Searching for the best lower bound from a fixed number of operators: three Ge–H σ bonds of methylgermane with its Ge–H8 bond stretched to 3.15 Å

Methylgermane (CH₆Ge, SMILES C[GeH3]), with its Ge–H8 bond stretched from 1.49 to 3.15 Å. Bond lengths in Å: Ge–H6, Ge–H7 1.49. We keep 6 electrons in 6 localized RHF/def2-SVP orbitals, and freeze the other 38. Filled in the mean field: 1 = σ(Ge–H6), 2 = σ(Ge–H7), 3 = σ(Ge–H8). Empty: 4 = σ*(Ge–H8), 5 = σ*(Ge–H6), 6 = σ*(Ge–H7).

Let a_p and b_p remove an up and a down electron from orbital p, and E_pq = a_p†a_q + b_p†b_q. Then H = Σ h_pq E_pq + ½ Σ (pq|rs) (E_pq E_rs − δ_qr E_ps) is defined by these rounded integrals, with h_pq = h_qp and (pq|rs) = (qp|rs) = (rs|pq). Any others are set to zero. That can drop small repulsion integrals, apart from their mean field, which we add to h. With that and the rounding, this H is only a model of the active space. Energies are in millihartree.
h11 = −2105, h22 = −2105, h33 = −1452, h44 = −1487, h55 = −1446, h66 = −1446, h12 = −85, h13 = −12, h14 = −13, h15 = −40, h16 = −65, h23 = −12, h24 = −13, h25 = −65, h26 = −40, h34 = −190, h35 = −49, h36 = −49, h45 = −55, h46 = −55, h56 = −76
(11|11) = 576, (11|22) = 270, (11|33) = 195, (11|44) = 262, (11|55) = 488, (11|66) = 286, (22|22) = 576, (22|33) = 195, (22|44) = 262, (22|55) = 286, (22|66) = 488, (33|33) = 375, (33|44) = 324, (33|55) = 206, (33|66) = 206, (44|44) = 336, (44|55) = 266, (44|66) = 266, (55|55) = 456, (55|66) = 294, (66|66) = 456
(14|14) = 17, (15|15) = 114, (16|16) = 16, (24|24) = 17, (25|25) = 16, (26|26) = 114, (34|34) = 117, (35|35) = 12, (36|36) = 12, (45|45) = 19, (46|46) = 19, (56|56) = 18
(11|13) = −11, (11|15) = −80, (11|24) = −11, (11|25) = 38, (11|26) = 38, (11|34) = 66, (11|35) = 39, (11|46) = −20, (11|56) = 21, (22|14) = −11, (22|15) = 38, (22|16) = 38, (22|23) = −11, (22|26) = −80, (22|34) = 66, (22|36) = 39, (22|45) = −20, (22|56) = 21, (33|14) = 18, (33|15) = 22, (33|24) = 18, (33|26) = 22, (33|34) = −75, (33|35) = −13, (33|36) = −13, (33|45) = 25, (33|46) = 25, (44|15) = 32, (44|26) = 32, (44|34) = −15, (44|45) = 10, (44|46) = 10, (55|15) = −69, (55|25) = 25, (55|26) = 37, (55|34) = 64, (55|35) = 32, (55|46) = −13, (55|56) = 12, (66|15) = 37, (66|16) = 25, (66|26) = −69, (66|34) = 64, (66|36) = 32, (66|45) = −13, (66|56) = 12
(12|15) = 11, (12|26) = 11, (13|15) = 16, (14|45) = 15, (15|16) = 10, (15|34) = 13, (16|56) = 12, (23|26) = 16, (24|46) = 15, (25|26) = 10, (25|56) = 12, (26|34) = 13, (34|35) = 20, (34|36) = 20, (34|45) = −12, (34|46) = −12

E₀ is the lowest energy of this finite-basis H for 6 electrons with total spin 0. ⟨H⟩ is linear in the moments γ_pq = ⟨E_pq⟩ and Γ(pq|rs) = ⟨E_pq E_rs⟩ − δ_qr γ_ps, the spin-free one- and two-electron reduced density matrices (RDMs). As H is real, we can take the state to be real, with γ_pq = γ_qp and Γ(pq|rs) = Γ(rs|pq) = Γ(qp|sr). Minimizing ⟨H⟩ over all values of the moments that meet a chosen set of necessary conditions is a semidefinite program, and gives a lower bound (the variational 2-RDM method, or bootstrap).

Our operators are the excitations E_pq, the triplet excitations M_pq = √6 b_p†a_q, the singlet pairs S_pq = b_q a_p + b_p a_q, the triplet pairs T_pq = √6 a_q a_p, the hole pairs S† and T†, and c_p = √2 a_p and c†. The square roots only clear fractions. Averaging a state over all directions of its spin leaves γ and Γ unchanged, so we always do so, for trial states too. Then γ and Γ determine the averages of our operators' products. Normal ordering gives
⟨M_pq†M_rs⟩ = 3δ_pr γ_qs − Γ(qp|rs) − 2Γ(qs|rp)
⟨S_pq†S_rs⟩ = Γ(pr|qs) + Γ(ps|qr)
⟨c_p†c_q⟩ = γ_pq
For holes, replace γ_pq by 2δ_pq − γ_pq, and add 2δ_pq w_rs + 2δ_rs w_pq − δ_ps w_rq − δ_rq w_ps to each Γ(pq|rs), where w = δ − γ.

The N-representability conditions that we impose are:
- Sum rules, two for the number of electrons and one for the total spin: Σ γ_pp = 6, Σ_r Γ(pq|rr) = 5γ_pq and Σ_r Γ(pr|rq) = −γ_pq.
- Box bounds: 0 ≤ γ_pp ≤ 2, 0 ≤ Γ(pp|qq) ≤ 4, and any other γ is within ±1 and Γ within ±2.
- ⟨A†A⟩ ≥ 0 for each single operator A above.
- The square O†O has ⟨O†O⟩ ≥ 0 for every real combination O of the operators in a chosen basis, so that their moment matrix ⟨A†B⟩ is positive semidefinite. It has a block for each type of operator, and the constant 1 counts as type E. Complete blocks give the P (S, T), Q (S†, T†) and G (E, M) conditions.

This H is small enough to diagonalize, so we do that first. To make a trial state, we take the main kets of the exact lowest state, and optimize and round their amplitudes. This trial state, which we don't normalize, gives an upper bound. In its kets, pq creates the singlet pair a_p†b_q† + a_q†b_p†, and pp creates a_p†b_p†.
ψ = 200|11 22 33⟩ − 73|11 22 44⟩ − 18|11 33 66⟩ − 18|22 33 55⟩ + 16|11 22 34⟩ − 14|11 22 45⟩ − 14|11 22 46⟩ + 7|11 44 66⟩ + 7|22 44 55⟩ + 3|11 22 35⟩ + 3|11 22 36⟩ − 3|11 22 55⟩ − 3|11 22 66⟩ − 3|11 23 44⟩ − 3|13 22 44⟩ − 2|11 22 56⟩ − 2|11 33 44⟩ − 2|11 33 55⟩ − 2|11 33 56⟩ − 2|11 34 66⟩ − 2|22 33 44⟩ − 2|22 33 56⟩ − 2|22 33 66⟩ − 2|22 34 55⟩ + 2|33 55 66⟩ + |11 24 66⟩ − |11 26 34⟩ + |11 36 44⟩ + |11 45 66⟩ − |12 33 55⟩ − |12 33 66⟩ + |14 22 55⟩ − |15 22 34⟩ + |22 35 44⟩ + |22 46 55⟩
Its energy is U ≈ −7228.185, and its correlation energy, counted from its first ket, is 71. The orbitals hold 1.98, 1.98, 1.72, 0.26, 0.03 and 0.03 electrons. By the gap we mean U minus the lower bound, and by a gain or loss a rise or fall of the lower bound. We also solve with complete blocks beforehand, and use that bound and E₀ to judge our progress and decide when to stop.

We start with these operators in the basis:
Complete blocks: T
The bound is then −15168.

We may add 9 operators, and want the smallest gap. We first choose them greedily. At each step we look for single operators or small groups that would rule out the current minimizer, and shortlist them, mainly by cheap estimates that use ψ. We try each candidate by solving again, and keep the one that raises the bound most per operator. Those that we show or work through are picked afterwards: the winner, and a sample that favours large gains and violations. Choices are made before rounding, and ties or very near ties are broken arbitrarily. Gains, losses and computed bounds follow from the rounded gaps, so a very small gain or loss shows as zero. Moments, matrix entries, weights and other diagnostics are each rounded from unrounded values, so they can disagree in the last digits, or show as zero when small. Numbers are computed in floating point unless they are called proved. Proved bounds are rounded outwards, and the windows between them come from the printed numbers. By the minimizer we mean the optimal moments, taken near their analytic centre if they aren't unique.

The dual solution is a certificate: it writes ⟨H⟩ as the bound plus nonnegative terms, such as weighted squares. A term's slack is its value in ψ, so the slacks add up to the gap and show where the bound, or ψ, falls short. In a tight certificate, an operator's square can therefore have a large weight only if the operator nearly annihilates ψ. A certificate's split into squares isn't unique, so squares that we quote in different places can come from different splits.

Step 1. The gap is 7940. We try 12 candidates, and show 9.
Terms with most slack, taking at most one from each block: 264(2 − Γ(33|34)) has 492; 204(2 − Γ(11|15)) has 408; 204(2 − Γ(22|26)) has 408.
(a) The minimizer has Γ(34|53) = −2 (0.00 in ψ; coefficient 40 in ⟨H⟩, counting every term with this moment) and Γ(34|63) = −2 (0.00 in ψ; coefficient 40 in ⟨H⟩). For A = M33, B = M45 and C = M46,
⟨A†A⟩ = 3γ33 − 3Γ(33|33) = 0.26
⟨A†B⟩ = −Γ(33|45) − 2Γ(34|53) = 6, ⟨B†B⟩ = 3γ55 − 2Γ(44|55) − Γ(45|54) = 0
⟨A†C⟩ = −Γ(33|46) − 2Γ(34|63) = 6, ⟨B†C⟩ = 3γ56 − 2Γ(44|56) − Γ(45|64) = −6.05, ⟨C†C⟩ = 3γ66 − 2Γ(44|66) − Γ(46|64) = 0
So O = A − B − C has ⟨O†O⟩ = −36, against 0.2 in ψ.
Adding M33, M45 and M46 would constrain Γ(34|53), Γ(34|63), Γ(33|45), Γ(33|46) and Γ(45|64), whose box-bound terms have slack 118 + 118 + 62 + 62 + 48 = 408. They gain 399.
(b) The minimizer has Γ(11|15) = 2 (0.00 in ψ; coefficient −160 in ⟨H⟩), γ11 = 1.96, γ15 = −0.16, γ55 = 0.04, Γ(11|11) = 1.91, Γ(11|55) = 0.00 and Γ(15|51) = 0.00. For O = M11 + M15,
⟨O†O⟩ = [3γ11 − 3Γ(11|11)] + [3γ55 − 2Γ(11|55) − Γ(15|51)] + 2[3γ15 − 3Γ(11|15)] = 0.15 + 0.12 − 12.96 = −12.69, against 0.1 in ψ.
Adding M11 and M15 would constrain Γ(11|15), whose box-bound term has slack 408. They gain 430.
(c) The minimizer has Γ(33|34) = 2 (0.14 in ψ; coefficient −150 in ⟨H⟩) and Γ(34|44) = 2 (−0.05 in ψ; coefficient −30 in ⟨H⟩). For A = S34†, B = S33† and C = S44†,
⟨A†A⟩ = 2 − γ33 − γ44 + Γ(33|44) + Γ(34|43) = 0.00
⟨A†B⟩ = −2γ34 + 2Γ(33|34) = 5.60, ⟨B†B⟩ = 4 − 4γ33 + 2Γ(33|33) = 0.67
⟨A†C⟩ = −2γ34 + 2Γ(34|44) = 5.60, ⟨B†C⟩ = 2Γ(34|34) = −4, ⟨C†C⟩ = 4 − 4γ44 + 2Γ(44|44) = 2.98
So O = A − 0.9B − 0.8C has ⟨O†O⟩ = −22, against 1.1 in ψ.
Adding S33†, S34† and S44† would constrain Γ(33|34), Γ(34|44) and Γ(34|34), whose box-bound terms have slack 492 + 296 + 161 = 949. They gain 1081.
Gains from other candidates: M44, M45 and M46 → 128; S22, S26 and S66 → 1023; S11†, S15† and S55† → 1006; S22† and S26† → 475; S22†, S26† and S66† → 1006; S33† and S34† → 702.
We keep S33†, S34† and S44†. To see why S33† and S44† go together, note that S33†|11 22 44⟩ = S44†|11 22 33⟩. These kets have amplitudes −73 and 200 in ψ, so they cancel in S33† + 0.36 S44†. Its square averages to 0.070 in ψ, against 0.53 for S33† alone. The new certificate has S44† in the square of S34† − 0.74 S33† − 0.42 S44†, with weight 94, and its cross terms with S44† supply all of the coefficient 117 of Γ(34|34) in ⟨H⟩.

Step 2. The gap is 6859. We try 20 candidates, and show 11.
(a) The minimizer has Γ(26|66) = 2 (0.00 in ψ; coefficient −138 in ⟨H⟩), Γ(22|26) = 2 (0.00 in ψ; coefficient −160 in ⟨H⟩), Γ(26|26) = −2 (−0.18 in ψ; coefficient 114 in ⟨H⟩), Γ(22|22) = 1.93, Γ(22|66) = 0, Γ(26|62) = 0 and Γ(66|66) = 0. For O = S26 − S66 − 0.7 S22,
⟨O†O⟩ = [Γ(22|66) + Γ(26|62)] + 2Γ(66|66) + 0.98Γ(22|22) − 4Γ(26|66) − 2.8Γ(22|26) + 2.8Γ(26|26) = 0.00 + 0.00 + 1.89 − 8.00 − 5.60 − 5.60 = −17.31, against 1.5 in ψ.
Adding S22, S26 and S66 would constrain Γ(22|26), Γ(26|66) and Γ(26|26), whose box-bound terms have slack 408 + 364 + 208 = 980. They gain 1007.
(b) The minimizer has Γ(34|53) = −2 (0.00 in ψ; coefficient 40 in ⟨H⟩) and Γ(33|45) = −2 (0.00 in ψ; coefficient 50 in ⟨H⟩). For A = S34† and B = S35†,
⟨A†A⟩ = 2 − γ33 − γ44 + Γ(33|44) + Γ(34|43) = 0
⟨A†B⟩ = −γ45 + Γ(33|45) + Γ(34|53) = −4.04, ⟨B†B⟩ = 2 − γ33 − γ55 + Γ(33|55) + Γ(35|53) = 0.53
So O = A + 0.9B has ⟨O†O⟩ = −6.8, against 0.18 in ψ.
Adding S35† would constrain Γ(34|53), Γ(33|45), Γ(33|35) and Γ(34|54), whose box-bound terms have slack 119 + 61 + 51 + 48 = 279. It gains 271.
Gains from other candidates: M22, M26 and M66 → 869; S11† → 33; S13† → 67; S14† → 0; S15† → 59; S36† → 271; S45† → 161; S46† → 161; S55† → 40.
We keep S22, S26 and S66. The new certificate has S22 in the square of S26 − 0.48 S66 − 0.37 S22, with weight 162, and its cross terms with S22 supply all of the coefficient 114 of Γ(26|26) in ⟨H⟩.

Step 3. The gap is 5852. We try 30 candidates, and show 14.
Slack in each block or other part of the certificate, leaving out any that rounds to zero: box bounds 5438, single operators 9, S 69, S† 21, T 315.
(a) The minimizer has Γ(24|64) = −2 (0.00 in ψ; coefficient 30 in ⟨H⟩), γ22 = 2.00, γ44 = 0.44, γ66 = 0.19, Γ(22|66) = 0.37, Γ(26|62) = −0.18 and Γ(44|44) = 0.42. For O = S26† + 0.7 S44†,
⟨O†O⟩ = [2 − γ22 − γ66 + Γ(22|66) + Γ(26|62)] + 0.49[4 − 4γ44 + 2Γ(44|44)] + 2.8Γ(24|64) = 0.00 + 1.51 − 5.60 = −4.09, against 1.7 in ψ.
Adding S26† would constrain Γ(24|64), whose box-bound term has slack 60. It gains 56.
(b) The minimizer has Γ(36|66) = −2 (0.00 in ψ; coefficient 64 in ⟨H⟩), Γ(33|66) = 0.00, Γ(36|63) = 0.00 and Γ(66|66) = 0.19. For O = S36 + S66,
⟨O†O⟩ = [Γ(33|66) + Γ(36|63)] + 2Γ(66|66) + 4Γ(36|66) = 0.00 + 0.38 − 8.00 = −7.62, against 0.05 in ψ.
Adding S36 would constrain Γ(36|66) and Γ(23|26), whose box-bound terms have slack 128 + 64 = 192. It gains 186.
Gains from other candidates: M11 and M15 → 466; S11 → 22; S23 → 249; S25 → 74; S33 → 18; S44 → 116; S55 → 114; S11† → 33; S14† → 0; S35† → 267; S36† → 270; S45† → 157.
We keep S36†, which puts a singlet pair into σ(Ge–H8) and σ*(Ge–H7). The new certificate has S36† in the square of S34† + 0.58 S36† − 0.29 S33† − 0.27 S44†, with weight 39, and its cross terms with S36† supply 45 of the coefficient 50 of Γ(33|46) in ⟨H⟩.

Step 4. The gap is 5582. We try 30 candidates, and show 9.
Terms with most slack: 204(2 − Γ(11|15)) has 408; 182(2 − Γ(15|55)) has 364.
(a) The minimizer has γ12 = 0.89 (0.00 in ψ; coefficient −170 in ⟨H⟩), γ11 = 1.98 and γ22 = 2.00. For O = c1† + c2†,
⟨O†O⟩ = [2 − γ11] + [2 − γ22] − 2γ12 = 0.02 + 0.00 − 1.78 = −1.76, against 0.03 in ψ.
Adding c1† and c2† gains 105.
(b) The minimizer has Γ(33|35) = 2 (0.03 in ψ; coefficient −26 in ⟨H⟩) and Γ(35|63) = 2 (0.00 in ψ; coefficient 0 in ⟨H⟩). For A = S35†, B = S36† and C = S33†,
⟨A†A⟩ = 2 − γ33 − γ55 + Γ(33|55) + Γ(35|53) = 0.64
⟨A†B⟩ = −γ56 + Γ(33|56) + Γ(35|63) = 3.99, ⟨B†B⟩ = 2 − γ33 − γ66 + Γ(33|66) + Γ(36|63) = 0.49
⟨A†C⟩ = −2γ35 + 2Γ(33|35) = 3.92, ⟨B†C⟩ = −2γ36 + 2Γ(33|36) = −0.72, ⟨C†C⟩ = 4 − 4γ33 + 2Γ(33|33) = 1.21
So O = A − 0.8B − 0.7C has ⟨O†O⟩ = −11, against 0.7 in ψ.
Adding S35† would constrain Γ(34|53), Γ(33|35), Γ(34|54), Γ(35|63) and Γ(33|45), whose box-bound terms have slack 133 + 51 + 48 + 48 + 47 = 327. It gains 300.
Gains from other candidates: E15 and E55 → 378; S23 → 247; S36 → 182; S46 → 0; S55 → 114; S45† → 159; S46† → 176.
We keep S35†, which puts a singlet pair into σ(Ge–H8) and σ*(Ge–H6). The new certificate has S35† in the square of S34† + 0.91 S35† − 0.29 S33† − 0.27 S36† + …, with weight 25, and its cross terms with S35† supply 45 of the coefficient 50 of Γ(33|45) in ⟨H⟩.

Step 5. The gap is 5282. We try 24 candidates, and show 10.
(a) The minimizer has Γ(22|36) = −2 (0.03 in ψ; coefficient 78 in ⟨H⟩), Γ(23|62) = −2 (−0.02 in ψ; coefficient 32 in ⟨H⟩), Γ(22|33) = 2.34, Γ(22|66) = 0.48, Γ(23|32) = −1.17 and Γ(26|62) = −0.24. For O = S26 + 0.9 S23,
⟨O†O⟩ = [Γ(22|66) + Γ(26|62)] + 0.81[Γ(22|33) + Γ(23|32)] + 1.8[Γ(22|36) + Γ(23|62)] = 0.24 + 0.95 − 7.20 = −6.01, against 1.4 in ψ.
Adding S23 would constrain Γ(23|62), Γ(22|36) and Γ(22|23), whose box-bound terms have slack 128 + 92 + 44 = 264. It gains 242.
(b) The minimizer has Γ(25|65) = −2 (0.00 in ψ; coefficient 24 in ⟨H⟩) and Γ(55|55) = 0. For O = S26 + S55,
⟨O†O⟩ = [Γ(22|66) + Γ(26|62)] + 2Γ(55|55) + 4Γ(25|65) = 0.24 + 0.00 − 8.00 = −7.76, against 0.04 in ψ.
Adding S55 would constrain Γ(25|65), Γ(56|56) and Γ(25|25), whose box-bound terms have slack 48 + 36 + 32 = 116. It gains 114.
Gains from other candidates: S15 → 48; S25 → 74; S36 → 179; S44 → 110; S24† → 50; S26† → 57; S45† → 173; S46† → 180.
We keep S23, which takes a singlet pair from σ(Ge–H7) and σ(Ge–H8).

With 9 operators added, the bound is −12268 and the gap is 5040.

Later choices can make earlier ones redundant, so we next try swaps. We take out each of the added operators in turn, try up to 20 likely others in its place, and list the best of them. For up to seven rounds we make the best swap, unless it gains very little. After the first round, a table may show only the best swap and a random sample of the others.

Swap 1. The gap is 5040.
take out | gap without it | put in | gap then
S22 | 5686 | S45† | 5513
S23 | 5282 | S46† | 5102
S26 | 6068 | S36 | 5855
S66 | 5679 | S45† | 5508
S33† | 5871 | S36 | 5630
S34† | 6302 | S36 | 6039
S35† | 5335 | S36 | 5098
S36† | 5338 | S36 | 5093
S44† | 5544 | S36 | 5321
These swaps would gain very little, if anything, so we stop.

A greedy search favours the blocks that it has already opened. So for each block that lacks more than 6 operators at the start, we also try filling it first, and using the others only once it stops gaining. In both stages we undo any last steps that gain little per operator. These are the operators picked, with the gap after each:
Block E first: E15 and E55 → 7603; E23, E26, E43 and E62 → 6862; E66 → 6338; E11 and E22 → 5646.
Block M first: M33 and M34 → 7297; M44 → 7011; M35 → 6737; M36 → 6417; M11 → 6106; M15 → 5700; M55 → 5095; M26 → 4260.
Block S first: S22, S26 and S66 → 6917; S23 → 6668; S36 → 6410; S34 → 6179; S33, S44 and S46 → 4724.
Block S† first: S33†, S34† and S44† → 6859; S35† → 6588; S36† → 6282; S11†, S13† and S15† → 5268; S55† → 4590.
Block T† first: we find no operator or small group in it that is worth adding.
We also try a beam search, with a tighter shortlist. It extends each basis by only its most promising candidates, and keeps the best four such bases of each size, counting those with equal gaps as one. It picks these, with the gap after each: S33†, S34† and S44† → 6859; M22, M26 and M66 → 5990; S11, S15 and S55 → 4971.

We can also work downwards, by completing blocks and then repeatedly dropping the new operators that the certificate needs least, until few enough are left:
blocks completed | new operators | gap with them all | left after pruning | gap
E | 37 | 56.1 | 1, E15, E22, E26, E33, E34, E43, E44, E66 | 4544
M | 36 | 623 | M15, M22, M26, M33, M34, M35, M36, M44, M66 | 4260
S | 21 | 562 | S11, S15, S22, S26, S33, S34, S44, S55, S66 | 4494
S† | 21 | 424 | S12†, S15†, S16†, S24†, S25†, S33†, S34†, S46†, S56† | 6135
all | 142 | 3.56 | 1, E15, E22, E26, E33, E34, E43, E44, E66 | 4544
We also try completing block T†, but even that doesn't beat the greedy choice, so we don't prune it.

The best choice that we kept is M11, M15, M26, M33, M34, M35, M36, M44 and M55, with a gap of 4260 against the greedy 5040. It has 0 operators in common with the greedy choice.

Completing every block, which gives all of P, Q and G, would leave a gap of 3.56. Adding the T1 and T2 conditions as well, ⟨O†O + OO†⟩ ≥ 0 for every cubic O, would leave 0.751.

The sum-of-squares certificate for the conditions that we chose, rounded to rational numbers and verified in exact arithmetic, proves E₀ ≥ −11489. These are some of its main squares:
weight | operator | slack
71 | M34 + 0.66 M33 + 0.37 M44 − 0.21 M35 + … | 38
65 | M11 + 0.94 M55 + 0.6 M15 − 0.55 M26 + … | 3
36 | M35 + 0.54 M33 + 0.43 M44 − 0.32 M26 + … | 2
35 | T13 − 0.46 T23 − 0.29 T16 + 0.27 T36 + … | 216
27 | M26 + 0.94 M15 − 0.73 M44 − 0.36 M33 + … | 3
26 | T35 + 0.45 T23 + 0.42 T56 − 0.41 T36 + … | 28
Since M15 puts an electron into the nearly full σ(Ge–H6), it nearly annihilates ψ, and its square averages to only 0.050 there.
Since M35 takes an electron from the nearly empty σ*(Ge–H6), it nearly annihilates ψ, and its square averages to only 0.034 there.

With the trial state, we have proved −11489 ≤ E₀ ≤ −7228, a window of 4261, or 60 times ψ's correlation energy. Our earlier diagonalization gave E₀ ≈ −7229, so the lower bound is off by 4260 and the upper by 1.